Local energies for the three-state quantum Potts model on a pentagon

The bonds ⟨ij⟩ are 1–2, 1–5, 2–3, 3–4, 4–5. Each site has one of three colours. A bond with equal colours has energy J, and each change of one site's colour has amplitude −h. Enclose the lowest eigenvalue E₀ for
  J = −1; h = 2

Bounds are rounded outwards (lower ones down, upper ones up). Percentages come from the rounded numbers as printed.

No off-diagonal element is positive, so by Perron–Frobenius some ground state is nonnegative and has every symmetry. Up to the site permutations (1 2 3 4 5) and (1 2)(3 5), and renaming the colours, the amplitudes (with their weights) are ψ₁ on AAAAA (3), ψ₂ on AAAAB (30), ψ₃ on AAABB (30), ψ₄ on AAABC (30), ψ₅ on AABAB (30), ψ₆ on AABAC (30), ψ₇ on AABBC (30), ψ₈ on AABCB (30), ψ₉ on ABABC (30). The weight w counts the configurations that share an amplitude. H is symmetric for the squared norm Σ wψ², and ⟨H⟩ = Σ wψ(Hψ)/Σ wψ². On the amplitudes, H acts as
  (Hψ)₁ = −5ψ₁ − 20ψ₂
  (Hψ)₂ = −2ψ₁ − 5ψ₂ − 4ψ₃ − 4ψ₄ − 4ψ₅ − 4ψ₆
  (Hψ)₃ = −4ψ₂ − 7ψ₃ − 4ψ₄ − 2ψ₅ − 4ψ₇ − 2ψ₈
  (Hψ)₄ = −4ψ₂ − 4ψ₃ − 2ψ₄ − 4ψ₇ − 4ψ₈ − 4ψ₉
  (Hψ)₅ = −4ψ₂ − 2ψ₃ − 5ψ₅ − 4ψ₆ − 2ψ₈ − 4ψ₉
  (Hψ)₆ = −4ψ₂ − 4ψ₅ − ψ₆ − 4ψ₇ − 4ψ₈ − 4ψ₉
  (Hψ)₇ = −4ψ₃ − 4ψ₄ − 4ψ₆ − 6ψ₇ − 4ψ₈
  (Hψ)₈ = −2ψ₃ − 4ψ₄ − 2ψ₅ − 4ψ₆ − 4ψ₇ − ψ₈ − 4ψ₉
  (Hψ)₉ = −4ψ₄ − 4ψ₅ − 4ψ₆ − 4ψ₈ − 4ψ₉
The row sums are −25, −23, −23, −22, −21, −21, −22, −21, −20, so E₀ ≥ −25 (Gershgorin).

For any positive ψ, the lowest level is a weighted average of the entry-by-entry ratios Hψ/ψ, as the overlap of ψ with that nonnegative ground state shows. So the least ratio is a lower bound (Barta), while ⟨H⟩ is an upper bound. ψ = (6, 5, 5, 5, 5, 5, 5, 5, 5) gives Hψ = (−130, −117, −115, −110, −105, −105, −110, −105, −100), with ratios of about −21.67, −23.4, −23, −22, −21, −21, −22, −21, −20. The least gives E₀ ≥ −117/5 = −23.4, and ⟨H⟩ = (−2340 − 17550 − 17250 − 16500 − 15750 − 15750 − 16500 − 15750 − 15000)/(108 + 750 + 750 + 750 + 750 + 750 + 750 + 750 + 750) ≤ −21.6748.

ψ = (16, 13, 13, 12, 11, 11, 12, 11, 10) gives Hψ = (−340, −285, −283, −260, −239, −239, −260, −239, −220), with ratios of about −21.25, −21.92, −21.77, −21.67, −21.73, −21.73, −21.67, −21.73, −22. The least gives E₀ ≥ −22, and ⟨H⟩ = (−16320 − 111150 − 110370 − 93600 − 78870 − 78870 − 93600 − 78870 − 66000)/(768 + 5070 + 5070 + 4320 + 3630 + 3630 + 4320 + 3630 + 3000) ≤ −21.7611.

Hence −22 ≤ E₀ ≤ −21.7611, a gap of 1.4% of the trial energy's depth below the best unsymmetrized configuration (at −5). Numerically (uncertified) E₀ ≈ −21.7620, so the lower bound has over 99% of the slack.